Closing an energy window from both sides: 7 electrons in 6 orbitals of the radical [O]CBCl with the three bonds at B each 16° out of plane

The radical CH₃BClO (SMILES [O]CBCl), with the three bonds at B each 16° out of plane. Bond lengths in Å: C–B 1.65. We keep 7 electrons in 6 localized ROHF/6-31G orbitals of the doublet, and freeze the other 32. Filled in the mean field: 1 = σ(C–B), 2 = p(Cl), 3 = p′(Cl). Half filled: 4 = p(O). Empty: 5 = p(B), 6 = σ*(C–B).

H = Σ h_pq E_pq + ½ Σ (pq|rs)(E_pq E_rs − δ_qr E_ps), where E_pq = a_p†a_q + b_p†b_q, and a and b annihilate up and down electrons. Our bounds are for this finite model, defined by these rounded integrals, with h_pq = h_qp, (pq|rs) = (qp|rs) = (rs|pq) and all others zero. Repulsion integrals under 5 were replaced by their mean field. All energies are in millihartree.
h11 = −2535, h22 = −2506, h33 = −2502, h44 = −1791, h55 = −1970, h66 = −1731, h12 = 17, h13 = −46, h14 = 64, h15 = 36, h16 = 15, h24 = −2, h25 = 74, h34 = −14, h35 = 16, h36 = −21, h46 = −91, h56 = 28
(11|11) = 608, (11|22) = 233, (11|33) = 225, (11|44) = 338, (11|55) = 379, (11|66) = 551, (22|22) = 497, (22|33) = 455, (22|44) = 148, (22|55) = 306, (22|66) = 248, (33|33) = 524, (33|44) = 146, (33|55) = 283, (33|66) = 242, (44|44) = 727, (44|55) = 215, (44|66) = 308, (55|55) = 471, (55|66) = 397, (66|66) = 541
(14|14) = 42, (15|15) = 22, (16|16) = 126, (23|23) = 27, (25|25) = 42, (36|36) = 7, (46|46) = 19, (56|56) = 29
(11|13) = −9, (11|14) = −63, (11|15) = −13, (11|16) = 49, (11|25) = 45, (11|36) = −28, (11|46) = 12, (22|13) = 8, (22|14) = −25, (22|15) = −6, (22|16) = −29, (22|25) = −66, (22|34) = 10, (22|35) = −5, (22|36) = 22, (22|46) = 20, (22|56) = 11, (33|13) = 8, (33|14) = −24, (33|15) = −5, (33|16) = −25, (33|25) = −60, (33|34) = 13, (33|35) = −7, (33|36) = 31, (33|46) = 19, (33|56) = 9, (44|13) = −10, (44|14) = 96, (44|16) = 32, (44|25) = 20, (44|34) = −19, (44|36) = −11, (44|45) = 7, (44|46) = −63, (55|13) = 7, (55|14) = −49, (55|16) = −71, (55|25) = 50, (55|36) = −12, (55|45) = −5, (55|46) = 39, (66|13) = −6, (66|14) = −59, (66|15) = −8, (66|16) = 34, (66|25) = 46, (66|36) = −26, (66|46) = 17
(12|15) = 5, (12|56) = −6, (13|16) = −12, (14|16) = 10, (14|25) = −7, (14|46) = −21, (15|16) = −6, (15|26) = −6, (15|45) = −8, (15|56) = −23, (16|25) = −12, (16|46) = −32, (23|35) = −8, (25|36) = −13, (25|46) = 6, (26|56) = 7, (45|56) = 9

We want a narrow window on the energy E of the lowest doublet. Is the lower bound or the trial state more at fault? The variational 2-RDM (two-electron reduced density matrix) lower bound, or bootstrap, is a semidefinite program. Its unknowns are the one- and two-body moments (expectation values), and it minimizes ⟨H⟩ under conditions that the true state meets. The moments that it finds, the minimizer, need not be those of any state. They can be taken real, and averaged over spin rotations. For an open shell, averaging over rotations makes the program smaller but the bound weaker. We start with the sum rules ⟨N⟩ = 7, ⟨E_pq N⟩ = 7⟨E_pq⟩ and ⟨S²⟩ = ¾, and with ⟨O†O⟩ ≥ 0 for every O that removes two electrons (the P condition), adds two (Q) or moves one (G). At each step we try further conditions, going on to larger ones, up to a limit, if none gains much. We shortlist them by their results, and from that list keep the cheapest that gains at least three quarters as much as the best. We then try some larger trial states, and take the smallest that would gain more than that condition did. As if full CI were out of reach, we allow at most 178 coefficients.

For orbital 1, say, α1 = a1†a1, β1 = b1†b1, α1′ = 1 − α1, n1 = E11, m1 = 2 − n1, q1 = n1 − 1, S1 is its spin, and z1 and s1 project on zero and single occupation. A configuration lists the number of electrons in each orbital. The upper bound comes from a cheap configuration-interaction (CI) trial state, here CI in the configurations 222100, 022102, 202120, 122101, 122002 and 211111, at −10441.837. Its main configurations, with their weights rounded down, are 222100 99.0%, 022102 0.62%, 202120 0.14%, 122101 0.13%, 122002 0.06%, 211111 0.02%. We start from the minimizer's likeliest configuration, and add others, now and later, in order of their gains in perturbation theory. Numbers are computed in floating point unless they are called proved. Proved bounds are rounded outwards. Unproved energies and gains can be off by 1 in their last digit, as we round them so that they add up. Working uses the printed numbers, an expectation value given without working uses the unrounded moments, and a 0 may be a small number rounded.

Step 1. P, Q and G give −10445.300, which leaves a gap of 3.463. We show a few of the moments, rounded, in units of 10⁻⁴. We mostly pick ones that differ a lot from the trial state's, or that a test below depends on.
moment | meaning | trial state | minimizer
m2 | holes in p(Cl) | 31 | 77
n5 | electrons in p(B) | 31 | 94
z1 | σ(C–B) empty | 63 | 85
m1n6 | holes in σ(C–B) times electrons in σ*(C–B) | 278 | 332
m1q4 | holes in σ(C–B) times excess electrons in p(O) | −6 | 24
S1·S4 | spin correlation of σ(C–B) and p(O) | −6 | −23
E51² | a pair from σ(C–B) to p(B) | 0 | −671
Against the trial state, the minimizer changes the terms of H that move no electrons by +5.36. Among the others, it saves most on moving a pair from σ(C–B) to p(B) (−1.48), then an electron from σ(C–B) to σ*(C–B) (−1.13), then a pair from σ(C–B) to σ*(C–B) (−0.95).

Erdahl's T1 condition is ⟨O†O + OO†⟩ ≥ 0 for any sum O of products of three annihilators. The three-body terms cancel. T2 is like T1, but for products of a creator followed by two annihilators. The negative eigenvalues of the whole T1 matrix, over spin orbitals, add up to −371 in those units, with most weight on products of the orbitals 146 (19%), 156 (16%), 245 (9%) and 166 (7%). Those of T2 add up to −1651, led by 1†14 (6%), 1†25 (6%), 1†16 (6%) and 2†16 (5%).

To find the numbered tests, we scan thousands of simple inequalities at the minimizer, and pick a few that it breaks, favouring short ones with a large estimated gain.

(1) X = α4 + α6 − α1′ takes integer values, so X(X − 1) ≥ 0.
⟨½X(X − 1)⟩ = ⟨α1′ − α1′α4 − α1′α6 + α4α6⟩ = 89 − 58 − 82 + 43 = −8, which is impossible. The trial state gives 0.7.

(2) The spin of p(O) can couple to σ(C–B) only while that holds one electron, and S1·S4 is −¾ in a singlet and ¼ in a triplet. So S1·S4 ≥ −¾ s1.
⟨¾ s1 + S1·S4⟩ = ¾(8) + (−23) = −17, which is impossible. The trial state gives 8.7.

T2′ extends T2 by letting each of its two squares add its own single annihilators, on any of the same orbitals, to O. Braces limit O to some orbitals. Three sets in braces give the orbitals for each of O's three factors. We can ask that a few orbitals have a positive reduced density matrix, with only the electron numbers and spins that the other orbitals can complete. Its higher moments are new unknowns, shared with any other condition on those orbitals.
A condition's cost is its number of Lagrange multipliers: one for an equation or inequality, and r(r + 1)/2 for each spin block with r rows, which makes 2034 for P, Q and G. Its least eigenvalue is that of its matrix at the current minimizer, in the moments' units, with a row for each distinct product of operators. Its gain is the rise in the bound when we add it and solve again. A density matrix has a row for each allowed state. Higher moments are chosen to make the least eigenvalue as large as possible, even where kept conditions share them.
To search for good orbitals for a type of condition, we estimate the gains of many choices, solve with up to three of the most promising, and list the best. Other candidates may just take the orbitals of a numbered test. In all we solve with 15 conditions, and list 7.
condition | cost | least eigenvalue | gain
(1) alone | 1 | – | 0.042
density matrix of {1,4} | 15 | −3.0 | 0.038
(2) for every choice of orbitals | 30 | – | 0.029
T2′ on {1}†{1,6}{4,6} | 97 | −14 | 0.106
density matrix of {1,4,6} | 104 | −2.0 | 0.622
T1 on {1,6}{4,5,6}{1,2,5,6} | 423 | −15 | 0.786
T2 on {1,4,6} | 423 | −24 | 0.530
We keep the density matrix of {1,4,6}, and the gap falls to 2.841.

We can also lower the upper bound. The trial state has 11 coefficients, one for each spin-adapted configuration, and we try some with more.
trial state | coefficients | fall in energy
the same CI with 022120, 112111, 022111 and 022201 added | 20 | 0.975
the same CI with 022120, 112111, 022111, 022201, 112210, 212110, 212011 and 122020 added | 27 | 1.307
multireference CISD (up to two electrons moved from 222100, 022102 or 202120) | 168 | 1.593
CISDT (up to three electrons moved from 222100) | 172 | 1.565
We move to the same CI with 022120, 112111, 022111 and 022201 added, at −10442.812, and the gap falls to 1.866.

Step 2.
moment | meaning | trial state | minimizer
m2 | holes in p(Cl) | 33 | 73
n5 | electrons in p(B) | 41 | 87
m1n5 | holes in σ(C–B) times electrons in p(B) | 17 | 65
q4n5 | excess electrons in p(O) times electrons in p(B) | 0 | 13
E52² | a pair from p(Cl) to p(B) | −746 | −911

The negative eigenvalues of T1 add up to −227, led by 156 (16%), 146 (12%), 245 (10%) and 125 (7%). Those of T2 add up to −1057, led by 2†16 (6%), 1†25 (5%), 6†25 (5%) and 5†25 (4%).

(3) This tests the amplitude for moving two electrons from σ(C–B) and p(B) to p(Cl) and σ*(C–B) with the T1 operators u = a1a5b6, v = b1a5a6 and w = a2a6b6, writing (u,v) for ⟨u†v + vu†⟩.
(u,u) = ⟨α1α5β6 + α1′α5′β6′⟩ = ⟨α1′ − α1′α5 − α1′β6 + α5β6⟩ = 88 − 15 − 80 + 11 = 4
(v,v) = ⟨β1α5α6 + β1′α5′α6′⟩ = ⟨β1′ − β1′α5 − β1′α6 + α5α6⟩ = 88 − 17 − 80 + 9 = 0
(w,w) = ⟨α2α6β6 + α2′α6′β6′⟩ = ⟨α2′ − α2′α6 − α2′β6 + α6β6⟩ = 37 − 8 − 7 + 75 = 97
(u,v) = ⟨−a1†b6†b1a6⟩ = 3
(u,w) = ⟨a2†a6†a5a1⟩ = 19
(v,w) = ⟨a2†b6†b1a5⟩ = −1
For O = 5u − 5v − w, (O,O) = 25(4) + 25(0) + 97 − 50(3) − 10(19) + 10(−1) = −153, which is impossible. The trial state gives 95.

(4) An orbital that is empty or doubly occupied acts as a spin ½ (Anderson's pseudospin), which adding a pair flips. W = ¼[(n4 − 1)(n5 − 1) + (E45² + E54²)] is a product of the pseudospins of p(O) and p(B). It is ¼ or −¾ if neither is singly occupied, and otherwise 0. So W ≤ ¼(1 − s4).
⟨¼(1 − s4) − W⟩ = ⟨¼ + ¼ q4 − ¼ s4 − ¼ q4n5 − ½ E54²⟩ = 2500 + ¼(−1) − ¼(9986) − ¼(13) − ½(4) = −2, which is impossible. The trial state gives 0.5.

Doublet or quartet limits O to that spin.
We solve with 18 conditions, and list 9. From a long list like this one we also drop some at random, but never the best of all.
condition | cost | least eigenvalue | gain
(3) with any coefficients | 6 | −3.3 | 0.031
(4) for every choice of orbitals | 30 | – | 0.005
density matrix of {2,5,6} | 104 | −0.72 | 0.154
T1 on {1,2,5,6} | 220 | −6.4 | 0.223
T1 on {1,6}{4,5,6}{1,2,5,6} | 423 | −9.0 | 0.347
T1 on {1,2,4,5,6} | 875 | −13 | 0.589
density matrices of {1,2,5,6} and {1,4,5,6} | 1692 | −0.39 | 0.982
T2′ on {1,2,5,6}†{5,6}{1,2,5,6} | 1806 | −10 | 0.280
quartet T2 on {1,2,3,4,5,6}†{1,4,5,6}{2,4,5,6} | 1830 | −10 | 0.374
We keep the density matrices of {1,2,5,6} and {1,4,5,6}, and the gap falls to 0.884.

trial state | coefficients | fall in energy
the same CI with 112210, 212110, 122020 and 212011 added | 27 | 0.332
the same CI with 112210, 212110, 122020, 212011, 201121, 222001, 002122 and 121102 added | 33 | 0.449
CISD (up to two electrons moved from 222100) | 87 | 0.523
multireference CISD (up to two electrons moved from 222100 or 022102) | 130 | 0.557
The condition gained more, so the trial state stays.

Step 3. The unit is now 10⁻⁵.
moment | meaning | trial state | minimizer
m2 | holes in p(Cl) | 333 | 531
n5 | electrons in p(B) | 407 | 656
S1·S3 | spin correlation of σ(C–B) and p′(Cl) | 0 | −15
S3·S4 | spin correlation of p′(Cl) and p(O) | 0 | −29
E52² | a pair from p(Cl) to p(B) | −7456 | −8455
Against the trial state, the minimizer changes the terms of H that move no electrons by +2.03. Among the others, it saves most on moving a pair from p(Cl) to p(B) (−0.42), then two electrons from σ(C–B) and p(Cl) to p(O) and p(B) (−0.36), then an electron from p(Cl) to p(B) (−0.32).

The negative eigenvalues of T1 add up to −298, led by 245 (25%), 156 (9%), 126 (8%) and 244 (8%). Those of T2 add up to −1141, led by 2†24 (9%), 1†14 (6%), 4†25 (6%) and 4†16 (5%).

(5) While p′(Cl) holds one electron, the other orbitals have spin 0 or 1, to make ½ in all. Then S3·S = ½(S² + S3² − (S − S3)²) is ¾ or −¼. So S3·S ≥ −¼ s3.
⟨S3·S⟩ = ⟨¾ s3 + S1·S3 + S2·S3 + S3·S4 + S3·S5 + S3·S6⟩ = ¾(53) + (−15) + 1 + (−29) + (−2) + (−33) ≈ −38
⟨¼ s3 + S3·S⟩ = ¼(53) + (−38) = −24.75, which is impossible. The trial state gives 6.4. Mixing in 24.75/31.15 ≈ 79% of the trial state would repair it, so alone it can close at most that much of the gap.

We solve with 20 conditions, and list 9.
condition | cost | least eigenvalue | gain
(5) alone | 1 | – | 0.006
(5) for every choice of orbitals | 6 | – | 0.006
density matrices of {1,2,4}, {2,4,5} and {2,4,6} | 312 | −4.6 | 0.020
density matrix of {1,2,4,5} | 846 | −1.7 | 0.078
T1 on {1,2,4,5,6} | 875 | −49 | 0.045
T2′ on {1,3,4,6}†{1,4,6}{1,3,4,6} | 2646 | −27 | 0.018
all of T1 | 2695 | −51 | 0.117
T2′ on {1,2,3,4,6}†{4,6}{1,2,3,4,5} | 6813 | −43 | 0.042
T2′ on {1,2,3,4,5,6}†{1,3,4,5,6}{1,3,4,5,6} | 15033 | −55 | 0.164
The last addition has cut the gain of T1 on {1,2,4,5,6} from 0.589 to 0.045. We keep T2′ on {1,2,3,4,5,6}†{1,3,4,5,6}{1,3,4,5,6}, and the gap falls to 0.720.

trial state | coefficients | fall in energy
CISD (up to two electrons moved from 222100) | 87 | 0.523
multireference CISD (up to two electrons moved from 222100 or 022102) | 130 | 0.557
multireference CISD (up to two electrons moved from 222100, 022102 or 202120) | 168 | 0.618
CISDT (up to three electrons moved from 222100) | 172 | 0.590
We move to CISD (up to two electrons moved from 222100), at −10443.335, and the gap falls to 0.197.

We stop here, as the gap is under 0.3.

These three additions cost 16829. Leaving out each addition in turn would lose 0.000, 0.031 and 0.164. So the density matrix of {1,4,6} could now be dropped. For comparison, with the last trial state, P, Q and G would leave 0.471 with all of T1 at a cost of 2695, or 0.120 with all of T2′ at a cost of 30201.

For the member of the multiplet with Sz = S, which S₊ annihilates, instead of the average over rotations, P, Q and G alone would cost 5772 and leave an energy gap of 0.840.

For the conditions that we kept, the Lagrange multipliers write H as a constant plus terms with nonnegative expectation values (a sum-of-squares certificate, too long to print). Rounding them and the trial state, checking in exact arithmetic and rounding the result outwards proves −10443.533 ≤ E ≤ −10443.335.
Evaluating the certificate in the trial state shows where the remaining gap is, rounded so as to add up: 0.003 in P, 0.014 in Q, 0.031 in G, 0.057 in the density matrices of {1,2,5,6} and {1,4,5,6} and 0.092 in T2′ on {1,2,3,4,5,6}†{1,3,4,5,6}{1,3,4,5,6}. The other condition has under 0.001. Full CI, which is affordable here, gives −10443.434, so 0.099 of the gap is the trial state's own error.